Smearing bounds for an electron gas in four bands

Point charges Z fill space on a rigid background of charge density −3/(4πr_s³), with Coulomb forces, in Hartree units. We bound the ground-state energy per particle, ε, at r_s = 0.4, 1, 5 and 40.

Species | Fixed share | Z | Principal masses | Statistics
A | 0.2 | 1 | 1 | Fermi, six flavours
B | 0.5 | 1 | 2, 2, 40 | Fermi, twelve flavours
C | 0.1 | 1 | 3, 3, 6 | Fermi, twelve flavours
D | 0.2 | 1 | 5 | Fermi, twelve flavours

Bounds are rounded outwards (lower ones down, upper ones up) unless marked ≈, and each species' trial energy is rounded up. Gaps come from the printed numbers.

Following Lieb and Narnhofer, smear each charge over a radius R, with a share Q(y) of it within yR. By Newton's theorem that lowers the repulsion, and with the self-energies Z²α/R added the electrostatic energy is positive. Here α = (1 + ∫₀¹Q²/y² dy)/2. The background costs ZβR²/(2r_s³) more, with β = ∫₀¹y² dQ. The best R = r_s∛(Zα/β) bounds the potential energy by −cZ^(5/3)/r_s, where c = (3/2)∛(α²β).

(a) The density ∝ (1 + 3y²)(1 − y⁴) has Q = (35/48)y³ + (21/16)y⁵ − (5/16)y⁷ − (35/48)y⁹, so Q²/y² = (1225/2304)y⁴ + (245/128)y⁶ + (973/768)y⁸ − (1085/576)y¹⁰ − (465/256)y¹² + (175/384)y¹⁴ + (1225/2304)y¹⁶. Then 2α = 1 + 245/2304 + 35/128 + 973/6912 − 1085/6336 − 465/3328 + 35/1152 + 1225/39168 = 83440/65637, and β = 7/16 + 15/16 − 35/144 − 105/176 = 53/99. So ∛(α/β) = 1.059 and c ≤ 0.9004.

(b) The density ∝ (1 + 5y³)(1 − y²)/y has Q = (14/15)y² − (7/15)y⁴ + (28/15)y⁵ − (4/3)y⁷, so Q²/y² = (196/225)y² − (196/225)y⁴ + (784/225)y⁵ + (49/225)y⁶ − (952/225)y⁷ + (784/225)y⁸ + (56/45)y⁹ − (224/45)y¹⁰ + (16/9)y¹². Then 2α = 1 + 196/675 − 196/1125 + 392/675 + 7/225 − 119/225 + 784/2025 + 28/225 − 224/495 + 16/117 = 2019703/1447875, and β = 7/15 − 14/45 + 4/3 − 28/27 = 61/135. So ∛(α/β) = 1.156 and c ≤ 0.9053.

(c) The density ∝ (1 − y²) has Q = (5/2)y³ − (3/2)y⁵, so Q²/y² = (25/4)y⁴ − (15/2)y⁶ + (9/4)y⁸. Then 2α = 1 + 5/4 − 15/14 + 1/4 = 10/7, and β = 3/2 − 15/14 = 3/7. So ∛(α/β) = 1.186 and c ≤ 0.9037.

The uniform ball has α = β = 3/5 and c = 9/10, the best of these. Ideal Fermi seas, with the masses' geometric mean, bound the kinetic energy by (0.2 × 0.18167 + 0.5 × 0.038831 + 0.1 × 0.019074 + 0.2 × 0.022889)/r_s² ≈ 0.062235/r_s². From above, fermions take the best of a Fermi sea, a polarized one and a polarized determinant of Gaussians on a bcc lattice. The species are either mixed but independent, or apart in neutral domains, and the table has each one's energy per particle.

r_s | 0.4 | 1 | 5 | 40
ε ≥, (a) | −1.863 | −0.8382 | −0.1776 | −0.02248
ε ≥, (b) | −1.875 | −0.8431 | −0.1786 | −0.02260
ε ≥, (c) | −1.871 | −0.8415 | −0.1783 | −0.02256
ε ≥, uniform balls | −1.862 | −0.8378 | −0.1776 | −0.02247
A mixed | 0.671 (sea) | −0.0041 (sea) | −0.0450 (crystal) | −0.01044 (crystal)
B mixed | −0.176 (sea) | −0.1802 (polarized) | −0.0868 (crystal) | −0.01532 (crystal)
C mixed | −0.170 (sea) | −0.1656 (crystal) | −0.0607 (crystal) | −0.00940 (crystal)
D mixed | −0.225 (sea) | −0.2253 (crystal) | −0.0779 (crystal) | −0.01191 (crystal)
ε ≤, mixed | −0.015 | −0.1525 | −0.0740 | −0.01307
A apart | 2.526 (sea) | 0.2136 (sea) | −0.0452 (polarized) | −0.01646 (crystal)
B apart | −0.142 (sea) | −0.1605 (polarized) | −0.1011 (crystal) | −0.01892 (crystal)
C apart | −0.070 (sea) | −0.1609 (sea) | −0.1086 (crystal) | −0.01927 (crystal)
D apart | −0.212 (sea) | −0.2264 (polarized) | −0.1192 (crystal) | −0.01974 (crystal)
ε ≤, apart | 0.385 | −0.0989 | −0.0942 | −0.01862
best gap/(0.9/r_s) | 82% | 76% | 46% | 17%